Quantum Max Cut on a polyhedron of 12 triangles and 1 hexagon

On 10 qubits, hᵢⱼ = (1 − SWAPᵢⱼ)/2 projects on a singlet. Bound the top eigenvalue λ of Σ hᵢⱼ over the 21 edges 1–2, 1–3, 1–8, 2–3, 2–8, 2–9, 3–4, 3–5, 3–9, 4–5, 4–6, 5–6, 5–9, 6–7, 6–9, 6–10, 7–8, 7–10, 8–9, 8–10, 9–10.

Bounds are rounded outwards (lower ones down, upper ones up). Percentages come from the printed bounds, and the share of λ that the matching achieves is rounded down.

Any state's score bounds λ from below. A maximum cut, {1,2,4,5,7,9,10} | {3,6,8}, misses 1–2, 2–9, 4–5, 5–9, 7–10, 9–10, and scores 15/2 as a product state. Singlets on the matching 1–2, 3–5, 4–6, 7–8, 9–10 leave 1/4 on the other edges, and score 5 + 16/4 = 9.

From above, a star of d edges has Σh ≤ (d+1)/2, so the positive parts of 2⟨h⟩ − 1 form a fractional matching. Its dual, yᵢ + yⱼ ≥ 1 with y = 1/2 on every vertex, gives λ ≤ (21 + 5)/2 = 13.

Squares of Hermitian operators are nonnegative, and expand by h² = h and {hᵢⱼ, hᵢₖ} = (hᵢⱼ + hᵢₖ − hⱼₖ)/2. Images are under the 6 symmetries generated by (3 8)(4 7)(5 10) and (1 4)(2 5)(6 8).
  (9 − 4(h₁,₃ + h₃,₄) − 3(h₂,₃ + h₃,₅ + h₃,₉))² = 81 − 30(h₁,₃ + h₃,₄) − 24(h₂,₃ + h₃,₅ + h₃,₉) − 6(h₁,₂ + h₁,₅ + h₁,₉ + h₂,₄ + h₄,₅ + h₄,₉) − 8h₁,₄ − 4.5(h₂,₅ + h₂,₉ + h₅,₉), weight 5, 3 images
  (5 − 2(h₂,₉ + h₅,₉ + h₉,₁₀) − (h₃,₉ + h₆,₉ + h₈,₉))² ≤ 25 − 9(h₂,₉ + h₅,₉ + h₉,₁₀) − 5(h₃,₉ + h₆,₉ + h₈,₉) − (h₂,₃ + h₂,₈ + h₃,₅ + h₅,₆ + h₆,₁₀ + h₈,₁₀) (non-edges dropped), weight 19
  (3 − 2(h₁,₂ + h₁,₃ + h₂,₃))² = 9 − 6(h₁,₂ + h₁,₃ + h₂,₃), weight 15, 6 images
  (3 − 2(h₂,₃ + h₂,₉ + h₃,₉))² = 9 − 6(h₂,₃ + h₂,₉ + h₃,₉), weight 2, 6 images
The weighted sum is ≥ 0, with constant 3×5×81 + 19×25 + 6×15×9 + 6×2×9 = 2608. Dropping non-edges, each coefficient of −h should reach 240:
  1–2, 4–5, 7–10: 2×5×6 + 2×15×6 = 240
  1–3, 1–8, 3–4, 4–6, 6–7, 7–8: 5×30 + 15×6 = 240
  2–3, 2–8, 3–5, 5–6, 6–10, 8–10: 5×24 + 19×1 + 15×6 + 2×6 = 241
  2–9, 5–9, 9–10: 2×5×4.5 + 19×9 + 2×2×6 = 240
  3–9, 6–9, 8–9: 5×24 + 19×5 + 2×2×6 = 239, short by 1 each
Since h ≤ 1, λ ≤ (2608 + 3)/240 < 10.8792.

Diagonalization certifies 9.95118 ≤ λ ≤ 9.95119. Measured from the lower end, the stars are 31% off and these squares 9.3%. At level k of a hierarchy, a semidefinite program finds the best sum of squares of degree-k polynomials in Paulis or swaps:
  Pauli level 1 (12 moments): λ ≤ 13.6636, 37% off
  swap level 1 (132 moments): λ ≤ 10.2275, 2.8% off
  Pauli level 2 (132 moments, 0.1 s): λ ≤ 10.0880, 1.4% off
  swap level 1 plus products of two edges (632 moments, 1 s): λ ≤ 9.95119, <0.001% off

Uncertified ⟨h⟩ at swap level 1 (in brackets, the top eigenstate), for one edge of each symmetry class: 0.45 (0.54) on 1–2, 0.61 (0.56) on 1–3, 0.40 (0.36) on 2–3, 0.57 (0.57) on 2–9, 0.37 (0.39) on 3–9.

Total spin 5 scores 0. For each lower total spin S, the top eigenvalue, and its bound from swap level 1 with ⟨hS²⟩ = S(S+1)⟨h⟩ imposed:
  S = 4, irrep [9,1], dimension 10 − 1 = 9: x/2 ≈ 3.838, where x³ − 18x² + 104x − 190 = 0; bound 3.838
  S = 3, irrep [8,2], dimension 45 − 10 = 35: 6.708; bound 6.821
  S = 2, irrep [7,3], dimension 120 − 45 = 75: 8.959; bound 9.032
  S = 1, irrep [6,4], dimension 210 − 120 = 90: 9.824; bound 10.040
  S = 0, irrep [5,5], dimension 252 − 210 = 42: 9.951; bound 10.099
Only S = 0 and 1 have bounds reaching λ.

By the printed squares alone, the matching achieves 9/10.8792 ≥ 82.7% of λ.